Moment hierarchy for the mixed-spin (3/2, 1/2) Heisenberg model on a modulated simple cubic lattice, J = (−0.3, 1)

Spins 3/2 (A sites) and 1/2 (B sites) sit on an infinite simple cubic lattice with a periodic pattern of couplings. Its 3D cell has four sites (A1 to A3, B), and B(0,−1,0) is B shifted by (0,−1,0) cells. Each cell's twelve bonds form two symmetry classes:
class 1, J₁ = −0.3: A1–B(0,−1,0), A1–B(0,0,1), A2–B, A2–B(1,0,1), A3–B, A3–B(−1,−1,0) (making separate nets)
class 2, J₂ = 1: A1–A2, A1–A2(−1,−1,0), A1–A3, A1–A3(1,0,1), A2–A3(1,0,0), A2–A3(1,1,1) (making a connected net)
H = Σ J Sᵢ·Sⱼ counts each bond once, with ħ = 1. Bound the ground-state energy per site, e.

Bounds and proved ranges are rounded outwards (lower ends down, upper ends up), and a tiny safety margin can shift even round values. Gaps and percentages come from the printed numbers.

Let c₁, c₂ be the means of ⟨S·S⟩ over each class. Then e = −0.45 c₁ + 1.5 c₂. Adding angular momenta shows −c₁ ≥ −3/4 on a bond and 4c₂ ≥ −21/2 on a four-arm star (A1, A2, A3, A2(−1,−1,0), A3(1,0,1)). Multiplying by 0.45 and 0.375 and summing gives e ≥ −4.2750.

Any state bounds e from above. These repeat a unit along the given cell vectors, perhaps with commuting or disjoint gates on top, so that interval arithmetic can evaluate them on the infinite lattice.
optimized unit | repeated by | e ≤
eight unentangled spins | (1,1,0) (1,0,1) (0,1,1) | −3.7125 + 10⁻⁶
eight spins with 24 commuting gates exp(−iθSᶻSᶻ), one a bond, in local axes | (1,1,0) (1,0,1) (0,1,1) | −3.9910
two 8-site clusters | (1,1,2) (1,−1,0) (0,1,−1) | −3.8619
two 8-site clusters joined by six 2-site gates | (2,2,0) (1,0,1) (0,1,1) | −3.9404

The matrix ⟨P†Q⟩ over any list of operators is positive semidefinite in every state. A ground state averaged over symmetries keeps its energy, so entries can be equated under translations and 48 point operations, and many vanish or coincide by spin symmetries and time reversal. Optimizing over the remaining entries, or moments, is a semidefinite program, whose dual certificate is verified in interval arithmetic. Lists are centred on A1 and B, with 1 included, and reach is the sum of an operator's sites' distances from the centre, in bonds. For example, with A1, B(0,−1,0), A2 as sites 0 to 2, the matrix's real part, summed over components, includes
P \ Q | S₀ | S₁ | S₂ | iS₀×S₁ | iS₀×S₂
S₀ | 15/4 | c₁ | c₂ | −c₁ | −c₂
S₁ | c₁ | 3/4 | ⟨S₁·S₂⟩ | c₁ | 0
S₂ | c₂ | ⟨S₁·S₂⟩ | 15/4 | 0 | c₂
iS₀×S₁ | −c₁ | c₁ | 0 | 15/8 − (1/2)c₁ | (15/4)⟨S₁·S₂⟩ − Re⟨(S₀·S₁)(S₀·S₂)⟩
iS₀×S₂ | −c₂ | 0 | c₂ | (15/4)⟨S₁·S₂⟩ − Re⟨(S₀·S₁)(S₀·S₂)⟩ | 225/16 − c₂ − ⟨(S₀·S₂)²⟩

rung | operators added (how many at each centre) | moments | e ≥ | relative gap to −3.9910 | uncertified c₁, c₂ | seconds
1 | Sᵢ to reach 1 (7+7) | 7 | −6.3797 | 60% | 1.68, −3.75 | <0.1
2 | Sᵢ to reach 3 (63+63) | 51 | −6.3797 | 60% | 1.68, −3.75 | <0.1
3 | Sᵢ·Sⱼ on bonds to reach 5 (114+114) | 197 | −5.6251 | 41% | 0.00, −3.75 | 0.4
4 | Sᵢ×Sⱼ on bonds to reach 5 (114+114) | 478 | −4.1160 | 3.1% | 0.73, −2.53 | 2
5 | rank-2 SᵢSⱼ on bonds to reach 5 (114+114) | 478 | −4.1160 | 3.1% | 0.73, −2.53 | 2
6 | products of spins two steps apart to reach 2 (99+99) | 1215 | −4.0682 | 1.9% | 0.72, −2.50 | 4
7 | three-spin products to reach 2 (60+60) | 1320 | −4.0632 | 1.8% | 0.72, −2.49 | 5
8 | Sᵢ to reach 4 (129+129); Sᵢ·Sⱼ on bonds to reach 7 (264+264); Sᵢ×Sⱼ on bonds to reach 7 (264+264); rank-2 SᵢSⱼ on bonds to reach 7 (264+264) | 2915 | −4.0516 | 1.5% | 0.72, −2.49 | 54
Rank 2 is the symmetric traceless part of the tensor product, and pairs two steps apart get all three products. Three-spin products live on connected triples, as Sᵢ(Sⱼ·Sₖ) and Sᵢ·(Sⱼ×Sₖ). The levels of a four-arm star require 4c₂ ≥ −10.5, but rungs 1, 2 and 3 have −15.00, −15.00 and −15.00. Rung 4 has −10.12.

Starting from rung 7's −4.0632, each group of operators is either dropped or extended by one shell, and the extensions' gains were used to choose rung 8:
operators | e ≥ if dropped | next reach (how many) | moments | e ≥ if extended
Sᵢ | −4.1081 | 4 (129+129) | 1702 | −4.0584
Sᵢ·Sⱼ on bonds | −4.0695 | 7 (264+264) | 1731 | −4.0631
Sᵢ×Sⱼ on bonds | −4.1128 | 7 (264+264) | 2122 | −4.0556
rank-2 SᵢSⱼ on bonds | −4.0632 | 7 (264+264) | 2533 | −4.0632
products of spins two steps apart | −4.0734 | 4 (513+513) | 3175 | −4.0580
three-spin products | −4.0682 | 3 (180+180) | 1909 | −4.0580
Dropping Sᵢ×Sⱼ on bonds costs most, 0.0496 or 69% of that rung's gap. Of the extensions that were run, that of Sᵢ×Sⱼ on bonds gains most, 0.0076 or 11% of that rung's gap. Adding Sᵢ·Sⱼ on bonds gained 0.7546 at first, but only 0.0063 of that is lost by dropping them now.

Rung 8 raises the −4.2750 worked out above to −4.0516, with a separate certificate that isn't printed. So −4.0516 ≤ e ≤ −3.9910, which is 0.2785 to 0.3391 below the unentangled state's −3.7125. Quantum Monte Carlo on 864 sites at temperature 1/20 gives an uncertified −4.0318 ± 0.0010, 33% of the way from the lower bound to the upper. Minimizing and maximizing a mean under rung 7 and e ≤ −3.9910 bounds it too.
symmetry-averaged mean | rung 8, uncertified | best trial state | proved range
c₁ | 0.718 | 0.720 | 0.533 to 0.745
c₂ | −2.486 | −2.445 | −2.501 to −2.437
S·S on A1–B (2 steps) | −0.737 | not run | −0.784 to −0.524
S·S on A1–A2(−1,0,0) (2 steps) | 2.079 | not run | 1.830 to 2.216
S·S on A1–A1(1,0,0) (3 steps) | −2.050 | not run | −2.287 to −1.690
S·S on A1–B(1,0,0) (3 steps) | 0.713 | not run | ≥ 0.497
S·S on A1–A2(1,0,0) (4 steps) | 2.023 | not run | not run

At other values of J₁, rung 7 and a state with commuting gates, its repeating unit and angles chosen afresh for each row, give these bounds, beside the rung's uncertified means:
J₁ | e ≥ | e ≤ | relative gap | c₁ | c₂ | S·S on A1–B
−0.9 | −4.7150 | −4.6415 | 1.6% | 0.73 | −2.49 | −0.76
−0.7 | −4.4968 | −4.4242 | 1.6% | 0.73 | −2.49 | −0.75
−0.5 | −4.2793 | −4.2073 | 1.7% | 0.72 | −2.49 | −0.75
−0.1 | −3.8501 | −3.7752 | 2.0% | 0.70 | −2.50 | −0.71
0.1 | −3.8523 | −3.7768 | 2.0% | −0.73 | −2.50 | 0.70
0.5 | −4.3162 | −4.2330 | 2.0% | −0.79 | −2.48 | 0.72